Four bosons in a row of four wells, in one dimension

Four bosons (ħ = m = 1) move in the continuum on the whole line, in the potential v(x) = −7/cosh²(x + 3.75) − 7/cosh²(x + 1.25) − 7/cosh²(x − 1.25) − 6/cosh²(x − 3.75). They have the Gaussian repulsion w(r) = 0.5 exp(−4r²). E is the lowest level, and E′ the second level.

Bounds, including those on v, orbital energies and Onsager's cost, are rounded outwards (lower ones down, upper ones up). Gaps come from the printed numbers.

Cutting the line at ±7 with Neumann conditions can only lower E, and v ≥ −0.043 outside. With one, two, three or four particles out there, their repulsion dropped and the rest bounded as below, the energy is at least −17.630 − 0.043 = −17.673, −11.844 − 2 × 0.043 = −11.930, −5.959 − 3 × 0.043 = −6.088 or −4 × 0.043 = −0.172. So a lower bound for |x| < 7 holds on the whole line, up to −17.673.

Inside the cuts, orbitals 1 to 3 have energies of at least −5.959, −5.830, −5.632. Dropping w gives E ≥ −4 × 5.959 = −23.836.

Onsager: w is positive definite, so the four particles with countercharges 0.3, 1.1, 0.9 and 0 at −3.75, −1.25, 1.25 and 3.75 have energy ≥ 0, self-terms included. In place of their repulsion, v gains 0.3w(|x + 3.75|) + 1.1w(|x + 1.25|) + 0.9w(|x − 1.25|), at a cost of ½(4 + 0.3² + 1.1² + 0.9² + 0²)w(0) + 1.32w(2.5) + 0.27w(5) ≤ 1.528. The new levels inside the cuts give E ≥ −4 × 5.680 − 1.528 = −24.248, worse than dropping w.

A preliminary trial state gives E ≤ −23.33. Bazley's inequality w ≥ P[P(w + c)⁻¹P]⁻¹P − c holds for any projection P and shift c > 0. If P keeps the orbital products with energy under the cutoff −23.33 + 6c, all others stay at or above −23.33, and a finite matrix gives the bound. Projected singly, the pairs in the orbitals (1,1,1,1), even or odd under exchange, would trade means for harmonic means:
pair | number | ⟨w⟩ | 1/⟨1/(w + 0.02)⟩ − 0.02
(1,1) even | 6 | 0.124 | 0.014
First order is about −23.836 + 6 × 0.124 ≈ −23.092. The cutoff −23.21 keeps eight states and gives −23.661. The best trial state's main configurations in the first eight orbitals have these uncertified weights.
orbitals | energy | in that matrix's lowest state | in the best trial state
(1,1,1,1) | −4 × 5.959 = −23.836 | 0.9015 | 0.5707
(1,1,1,3) | −3 × 5.959 − 5.632 = −23.509 | 0.0270 | 0.2658
(1,1,2,2) | −2 × 5.959 − 2 × 5.830 = −23.578 | 0.0243 | 0.0806
(1,1,1,2) | −3 × 5.959 − 5.830 = −23.707 | 0.0455 | 0.0261
(1,1,2,3) | −2 × 5.959 − 5.830 − 5.632 = −23.380 | 0.0003 | 0.0222
(1,2,2,3) | −5.959 − 2 × 5.830 − 5.632 = −23.251 | 0.0007 | 0.0221
(1,2,3,3) | −5.959 − 5.830 − 2 × 5.632 = −23.053 | left out | 0.0048
all others | – | 0.0007 | 0.0077

Rayleigh–Ritz with walls at ±7 gives upper bounds, and gaps are relative to w's effect, 0.496.
c | cutoff | Neumann states | lower | upper | gap | time
0.02 | −23.21 | 8 | −23.67 | −23.32 | 71% | 60 ms
0.2 | −22.13 | 21 | −23.47 | −23.33 | 28% | 70 ms
0.5 | −20.33 | 58 | −23.397 | −23.333 | 13% | 80 ms
1 | −17.33 | 210 | −23.360 | −23.338 | 4.4% | 0.15 s
2 | −11.33 | 1215 | −23.3446 | −23.3397 | 0.99% | 1.3 s
So −23.3446 ≤ E ≤ −23.3397. Removing particles in turn leaves three particles in [−17.6292, −17.6265], costing 5.7105 to 5.7181, then two particles in [−11.84335, −11.84333], costing 5.78315 to 5.78587, then one particle in [−5.95844, −5.95843], costing 5.88489 to 5.88492.

The same method encloses the other states.
state | bound without w (inside the cuts) | main orbitals and weight | lower | upper | minus E
second level | −23.707 | (1,1,1,2), 36% | −23.1817 | −23.1762 | [0.1580, 0.1684]
third level | −23.578 | (1,1,2,3), 46% | −23.0432 | −23.0382 | [0.2965, 0.3064]

Other repulsions give:
w | E | E′ − E
0.05 exp(−4r²) | [−23.76505, −23.76484] | [0.14746, 0.14795]
0.125 exp(−4r²) | [−23.6761, −23.6750] | [0.1684, 0.1708]
0.25 exp(−4r²) | [−23.5486, −23.5449] | [0.1665, 0.1735]
0.75 exp(−4r²) | [−23.205, −23.188] | [0.187, 0.225]